Three protons and five neutrons in the 0f7/2 shell with pairing and a quadrupole force: bounds on the lowest T = 1 level

Three protons and five neutrons occupy one j = 7/2 orbit, a finite basis of 16 states, as in the simplest model of ⁴⁸V on a ⁴⁰Ca core. In MeV,
H = −1.5 n₀ − 0.81 n₁ − 0.47 n₂ − 0.05 n₃ + 0.33 n₄ + 0.52 n₅ + 0.33 n₆ − 0.47 n₇,
where n_J counts the pairs of angular momentum J = 0, …, 7 (isospin 1 for even J, 0 for odd). The pair energies are those of a quadrupole–quadrupole attraction, rounded, with a further 0.5 MeV of attraction for J = 0. Bound E, the lowest of the 184 levels with isospin T = 1 and any total spin I.

Bounds are rounded outwards (lower ones down, upper ones up), and the certificate's collected terms down. Gaps and percentages come from the printed numbers.

⟨H⟩ depends only on the mean n_J ≥ 0, so minimizing it under any conditions that every state obeys bounds E from below. There are 8·7/2 = 28 pairs, so E ≥ 28·(−1.5) = −42. Written as a sum over pairs, T² fixes Y = n₀ + n₂ + n₄ + n₆ at T(T + 1)/2 + 3·8·6/8 = 19. These sum rules give −35.79, at n₀ = 19 and n₁ = 9.

The square of the rank-k multipole operator (k = 1, …, 7) can't be negative. Recoupled into pairs, it is G_k = 8 + 2 Σ R_k(J) n_J ≥ 0, with R_k(J) = −8(−1)^J{7/2 7/2 J; 7/2 7/2 k} (a 6j symbol). The isovector one (k ≥ 1) is G′_k = 24 + 2 (Σ_(J even) − 3 Σ_(J odd)) R_k(J) n_J ≥ 0. The SO(5) quasi-spin Casimir gives n₀ = [(8 − v)(14 − v)/4 + t(t + 1) − 2]/8 at seniority v and reduced isospin t. State counting allows (v, t) = (2, 1), (2, 0), (4, 2), (4, 1), (6, 1) and (6, 0), with n₀ = 9/4, 2, 7/4, 5/4, 1/2 and 1/4, so 1/4 ≤ n₀ ≤ 9/4.

Of these 16 inequalities the minimum violates seven. Each step imposes the violated one that raises the bound most. Only the closest runners-up are named, and bounds come from the unrounded minima.
1. Imposing n₀ ≤ 9/4 gives E ≥ −18.54, at n₀ = 9/4, n₁ = 9 and n₂ = 67/4. In its place, G₃ (which was −41) would give −18.58, G′₇ (which was −56) would give −19.89 and G₇ (which was −16) would give −21.12.
2. G₁ = 8 − (126 n₀ + 118 n₁ + 102 n₂ + 78 n₃ + 46 n₄ + 6 n₅ − 42 n₆ − 98 n₇)/63 is −40.5 there. Imposing G₁ ≥ 0 gives E ≥ −12.12, at n₀ = 9/4, n₂ = 301/24, n₆ = 101/24 and n₇ = 9. In its place, G′₇ (which was −38) would give −15.76, G₆ (which was −4.7) would give −16.45 and G₃ (which was −9.2) would give −16.65.
3. G′₁ = 24 − (126 n₀ − 354 n₁ + 102 n₂ − 234 n₃ + 46 n₄ − 18 n₅ − 42 n₆ + 294 n₇)/63 is −40 there. Imposing G′₁ ≥ 0 gives E ≥ −9.61, at n₀ = 9/4, n₁ = 35/12, n₂ = 49/6, n₆ = 103/12 and n₇ = 73/12. In its place, G₇ (which was −8.2) would give −9.72.
4. G₃ = 8 − (462 n₀ + 286 n₁ + 22 n₂ − 186 n₃ − 202 n₄ + 6 n₅ + 238 n₆ − 98 n₇)/231 is −7.15 there. Imposing G₃ ≥ 0 gives E ≥ −6.99, at n₀ = 9/4, n₁ = 35/12, n₂ = 44/9, n₄ = 59/11, n₆ ≈ 6.50 and n₇ = 73/12. In its place, G′₇ (which was −1.8) would give −9.12.
5. G′₂ = 24 + (210 n₀ − 510 n₁ + 98 n₂ − 30 n₃ − 70 n₄ + 330 n₅ − 70 n₆ − 294 n₇)/105 is −6.0 there. Imposing G′₂ ≥ 0 gives E ≥ −6.92, at n₀ = 9/4, n₁ = 133/66, n₂ ≈ 5.77, n₃ ≈ 1.11, n₄ ≈ 3.92, n₆ ≈ 7.06 and n₇ ≈ 5.88.
Now all 16 hold. For a certificate, subtract the conditions with rounded multipliers, collect terms, and give all 28 pairs the lowest coefficient:
H ≥ H − 0.133 (9/4 − n₀) − 0.361 G₁ − 0.15 G′₁ − 0.375 G₃ − 0.0111 G′₂ − 0.842 (Y − 19)
≥ 5.9443 − 0.4592 n₀ − 0.4585 n₁ − 0.4594 n₂ − 0.4590 n₃ − 0.4595 n₄ + 0.4863 n₅ − 0.4590 n₆ − 0.4596 n₇
≥ 5.9443 − 28·0.4596 ≥ −6.93. The unrounded certificate, which isn't printed, proves the stronger −6.92.
Leaving out one group at a time, the linear program falls to −10.18 without the odd-rank G_k, to −8.34 without the G′_k and to −7.03 without seniority, and can spare the even-rank G_k.

Trial states in this sector bound E from above. The best T = 1 vector in 256 determinants (30 ms), with n_J ≈ 1.53, 1.17, 4.86, 1.70, 4.87, 1.62, 7.74, 4.52, gives E ≤ −2.73. The best vector's excess of 4.20 MeV over −6.93 comes from the certificate's terms (multiplier times value in the unrounded state), led by 0.9459·1.62 for n₅ (36%), 0.15·6.92 for G′₁ (25%), 0.375·2.55 for G₃ (23%), 0.361·1.27 for G₁ (11%) and 0.0111·9.46 for G′₂ (3%).

For O of the form a†a†a† (T1) or a†a†a (T2), the three-body terms of O†O + OO† ≥ 0 cancel, which leaves 37 matrix conditions on the n_J, of size ≤ 8. Step 5 violates 19, above all T2 at rank 3/2 and isospin 1/2. That one implies −3 n₀ − 75 n₁ + 42 n₂ + 13 n₃ + 29 n₄ + 160 n₅ − 35 n₆ − 31 n₇ ≥ 0, where step 5 has −217, and this cut alone gives −6.00. With all 37, a minimum (uncertified) has n_J ≈ 2.25, 1.29, 4.98, 1.56, 4.51, 1.33, 7.26, 4.82.
conditions | E ≥ | gap | time
sum rules | −35.79 | 822% | <1 ms
linear program | −6.92 | 104% | 2 ms
+ T1 | −4.97 | 56% | 20 ms
+ T2 | −4.53 | 45% | 60 ms
Gaps to the upper bound are shares of the 4.02 MeV of binding below 1.29, the mean energy of all T = 1 states. So −4.53 ≤ E ≤ −2.73 MeV, with the lower bound from the T2 row, whose own certificate isn't printed.

At fixed I, Σ J(J + 1) n_J is fixed too, and each spin gets its own two lower bounds and upper bound. Here are eight of them.
I | levels | linear program | + T1, T2 | E ≤
0 | 2 | −6.61 | −2.78 | 0.91
1 | 11 | −6.84 | −4.35 | −2.57
2 | 13 | −6.78 | −4.47 | −2.69
3 | 21 | −6.61 | −4.25 | −2.11
4 | 20 | −6.46 | −4.16 | −2.73
5 | 23 | −6.20 | −3.88 | −2.29
6 | 20 | −5.96 | −3.56 | −2.41
7 | 20 | −5.60 | −3.17 | −1.94
The lowest T = 1 level lies at or below −2.73. Run on all 16 possible spins, listed or not, the linear program leaves I ≤ 11 for it, the least bound among the rest being −2.61 at I = 12. Adding T1 and T2 leaves I ≤ 7, the least bound among the rest being −2.71 at I = 8. The least of all the spins' bounds, at I = 2, sharpens the result to E ≥ −4.47 MeV.